Binary alloy on the flattened diamond lattice, with V₁, V₂, V₃ and W

The infinite flattened diamond lattice has sites (0,0,0), (1,1,1), repeated with periods (0,0,4), (2,0,2) and (0,2,2), with metric R² = 7x² + 7y² + z². Each site has an occupation n = 0 or 1, and H = Σ V nᵢnⱼ + Σ W nᵢnⱼnₖ, counting each pair once, with couplings labelled by symmetry class. A solute atom has n = 1, and a host atom n = 0. W acts on every image of the triangle (0,0,0), (1,1,1), (2,0,2) (4 per site).

class | R² | example | pairs per site
1 | 15 | (0,0,0) to (1,1,1) | 2
2 | 16 | (0,0,0) to (0,0,4) | 1
3 | 23 | (0,0,0) to (−1,1,3) | 2

Bound the least energy per site E₀ at each concentration θ from 0 to 1, for (V₁, V₂, V₃, W) = (3, 3, 2, −1), (4, 4, 1, 1) and (5, 1, 1, 2).

With spatial averages θ = ⟨n⟩, P = ⟨nᵢnⱼ⟩ and T = ⟨nᵢnⱼnₖ⟩, the energy per site is E = 2V₁P₁ + V₂P₂ + 2V₃P₃ + 4WT. An inequality that holds in every state of a small cluster can be averaged over all the cluster's symmetry images. That makes it a linear constraint on these moments in any configuration, periodic or not. Below, a, b, c, … are the values on a cluster's sites, in order, and brackets give the classes of their pairs. Coexisting domains of two structures attain the chord between their points (θ, E). Kanamori's method proves a chord to be E₀ by writing E minus the chord as a sum of nonnegative terms.

For (3, 3, 2, −1), E = 6P₁ + 3P₂ + 4P₃ − 4T. A search of periodic cells suggests these structures, with moments (θ, P₁, P₂, P₃, T):
I: the pure host; (0, 0, 0, 0, 0); E = 0
II: solute atoms only where z ≡ 0, 2 mod 7 (14-site cell, space group I4₁/amd); (2/7, 0, 0, 0, 0); E = 0
III: solute atoms only where x ≡ 1 mod 2 (2-site cell, space group I-4m2); (1/2, 0, 1/2, 0, 0); E = 3/2
IV: host atoms only where z ≡ 0, 1, 2 mod 7 (14-site cell, space group I4₁/amd); (4/7, 3/7, 1/7, 1/7, 2/7); E = 17/7
V: host atoms only where z ≡ 0, 2 mod 7 (14-site cell, space group I4₁/amd); (5/7, 3/7, 3/7, 3/7, 2/7); E = 31/7
VI: the pure solute; (1, 1, 1, 1, 1); E = 9

On the triangle a (0,0,0), b (1,1,1), c (2,0,2) [ab, bc in class 1; abc in T], ⟨ab(1−c) + bc(1−a)⟩ = 2P₁ − 2T, so L₁ = P₁ − T ≥ 0.
Chord I–II is exact, as E = 4L₁ + 2P₁ + 3P₂ + 4P₃ ≥ 0.
On the 5-site cluster a (0,0,0), b (1,1,1), c (2,0,2), d (1,−1,3), e (0,0,4), add these lines, whose means follow the arrows:
  c − 2(a + b + d + e) → −7θ
  2(ab + de) + bc + cd → 6P₁
  3ae → 3P₂
  2(ad + be) → 4P₃
  2bd − (ac + ce) → 0, in a further class 4, with R² = 32
  −(abc + cde) − 3bcd → −5T
Over 2⁵ states the least sum is −2, so L₂ = 2 − 7θ + 6P₁ + 3P₂ + 4P₃ − 5T ≥ 0.
Chord II–III is exact, as E − (7θ − 2) = L₂ + T ≥ 0.
On (0,0,0), (1,1,1), (0,0,4) [ab in class 1; ac in 2; bc in 3], the integer N = a+b+c has ⟨N⟩ = 3θ and ⟨N²⟩ = 3θ + 2P₁ + 2P₂ + 2P₃, so (N−1)(N−2) ≥ 0 gives L₃ = 1 − 3θ + P₁ + P₂ + P₃ ≥ 0.
On the sites of L₂, add:
  2c − 5(b + d) − 6(a + e) → −20θ
  3(ab + de) + 2(bc + cd) → 10P₁
  4ae → 4P₂
  3(ad + be) → 6P₃
  2bd − (ac + ce) → 0, in class 4
  −2bcd − 3(abc + cde) → −8T
Over 2⁵ states the least sum is −8, so L₄ = 4 − 10θ + 5P₁ + 2P₂ + 3P₃ − 4T ≥ 0.
Chord III–IV is exact, as E − (13θ − 5) = L₃ + L₄ ≥ 0.
On (0,0,0), (−1,1,3) [in class 3], L₅ = ⟨(1−a)(1−b)⟩ = 1 − 2θ + P₃ ≥ 0.
On (0,0,0), (0,0,4) [in class 2], L₆ = ⟨(1−a)(1−b)⟩ = 1 − 2θ + P₂ ≥ 0.
On a (0,0,0), b (1,1,1), c (2,0,2), d (0,0,4), e (1,1,5), add:
  −(a + c) − 2(b + d + e) → −8θ
  ab + bc + de → 3P₁
  ad + be → 2P₂
  bd + ce → 2P₃
  −abc → −T
Over 2⁵ states the least sum is −3, so L₇ = 3 − 8θ + 3P₁ + 2P₂ + 2P₃ − T ≥ 0.
Chord IV–V is exact, as E − (14θ − 39/7) = (6/7)L₄ + (2/7)L₅ + (1/7)L₆ + (4/7)L₇ ≥ 0.
On (0,0,0), (1,1,1) [in class 1], L₈ = ⟨(1−a)(1−b)⟩ = 1 − 2θ + P₁ ≥ 0.
Chord V–VI is exact, as E − (16θ − 7) = L₄ + L₅ + L₆ + L₈ ≥ 0.

The formation energies E − 9θ are −18/7 (II), −3 (III), −19/7 (IV) and −2 (V). A linear program at fixed θ also bounds E₀, starting from the range that the one-site moment leaves each term alone (Fréchet's inequalities). The table gives its bound at the θ of II, III, IV and V as larger clusters are admitted, and the worst gap there, relative to the 5/4 by which III beats a random arrangement with the same θ, which has E = 11/4.

θ | 2/7 | 1/2 | 4/7 | 5/7 | gap
each term alone (Fréchet) | −8/7 | −2 | −3/7 | 19/7 | 280%
plus L on ≤ 3 sites | 0 | 1 | 13/7 | 27/7 | 46%
plus L on ≤ 5 sites | 0 | 3/2 | 17/7 | 31/7 | 0

For (4, 4, 1, 1), E = 8P₁ + 4P₂ + 2P₃ + 4T. The candidates are:
I: θ = 0, E = 0
II: θ = 2/7, E = 0
VII: solute atoms only where z ≡ 0, 2 mod 5 (10-site cell, space group I4₁/amd); (2/5, 0, 0, 1/5, 0); E = 2/5
VIII: solute atoms only where x + y − z ≡ 0, 5 mod 8 (4-site cell, space group C2/m); (1/2, 1/8, 0, 3/8, 0); E = 7/4
IX: host atoms only where z ≡ 0, 2 mod 5 (10-site cell, space group I4₁/amd); (3/5, 1/5, 1/5, 2/5, 0); E = 16/5
X: host atoms only where z ≡ 0 mod 3 (6-site cell, space group I4₁/amd); (2/3, 1/3, 1/3, 2/3, 0); E = 16/3
XI: host atoms only where z ≡ 0 mod 5 (10-site cell, space group I4₁/amd); (4/5, 3/5, 3/5, 3/5, 2/5); E = 10
VI: θ = 1, E = 18

Chord I–II is exact, as E = 8P₁ + 4P₂ + 2P₃ + 4T ≥ 0.
Chord II–VII is exact, as E − ((7/2)θ − 1) = (1/2)L₂ + 5P₁ + (5/2)P₂ + (13/2)T ≥ 0.
On the tetrahedron a (2,0,2), b (1,−1,−1), c (0,0,0), d (1,1,1) [bc, cd, da in 1; ab in 3], one of a = b, b ≠ c, c ≠ d, d ≠ a must fail. Their failure rates obey (2θ − 2P₃) + 3(1 − 2θ + 2P₁) ≥ 1, or L₉ = 1 − 2θ + 3P₁ − P₃ ≥ 0.
Chord VII–VIII is exact, as E − ((27/2)θ − 5) = (7/2)L₃ + (3/2)L₉ + (1/2)P₂ + 4T ≥ 0.
Chord VIII–IX is exact, as E − ((29/2)θ − 11/2) = (7/2)L₃ + (1/2)L₆ + (3/2)L₉ + 4T ≥ 0.
On the sites of L₂, add:
  −(b + d) − 2(a + e) → −6θ
  −(bc + cd) → −2P₁
  ae → P₂
  ad + be → 2P₃
  abc + bcd + cde → 3T
Over 2⁵ states the least sum is −3, so L₁₀ = 3 − 6θ − 2P₁ + P₂ + 2P₃ + 3T ≥ 0.
Chord IX–X is exact, as E − (32θ − 16) = 3L₆ + 10L₈ + L₁₀ + T ≥ 0.
On the sites of L₁, L₁₁ = ⟨b(1−a)(1−c)⟩ = θ − 2P₁ + T ≥ 0.
Chord X–XI is exact, as E − (35θ − 18) = 3L₆ + 12L₈ + L₁₀ + L₁₁ ≥ 0.
Chord XI–VI is exact, as E − (40θ − 22) = 2L₅ + 4L₆ + 16L₈ + 4L₁₁ ≥ 0.
The formation energies E − 18θ are −36/7 (II), −34/5 (VII), −29/4 (VIII), −38/5 (IX), −20/3 (X) and −22/5 (XI).

For (5, 1, 1, 2), E = 10P₁ + P₂ + 2P₃ + 8T. The candidates are:
I: θ = 0, E = 0
II: θ = 2/7, E = 0
III: θ = 1/2, E = 1/2
IX: θ = 3/5, E = 3
X: θ = 2/3, E = 5
XI: θ = 4/5, E = 11
VI: θ = 1, E = 21

Chord I–II is exact, as E = 10P₁ + P₂ + 2P₃ + 8T ≥ 0.
Chord II–III is exact, as E − ((7/3)θ − 2/3) = (1/3)L₂ + 8P₁ + (2/3)P₃ + (29/3)T ≥ 0.
On the tetrahedron a (1,−1,−1), b (0,0,0), c (1,1,1), d (2,0,2) [bc in 1; ad in 3; abc, bcd in T], L₁₂ = ⟨abcd + (1−a)(1−c)(1−d) + c(1−a)(1−b)(1−d)⟩ = 1 − 2θ − P₁ + P₃ + 2T ≥ 0.
Chord III–IX is exact, as E − (25θ − 12) = L₃ + 10L₈ + L₁₂ + 6T ≥ 0.
Chord IX–X is exact, as E − (30θ − 15) = L₆ + 12L₈ + 2L₁₂ + 4T ≥ 0.
Chord X–XI is exact, as E − (45θ − 25) = 22L₈ + L₁₀ + 5L₁₁ ≥ 0.
Chord XI–VI is exact, as E − (50θ − 29) = 2L₅ + L₆ + 26L₈ + 8L₁₁ ≥ 0.
The formation energies E − 21θ are −6 (II), −10 (III), −48/5 (IX), −9 (X) and −29/5 (XI).

The searches whose results were kept took 1 s.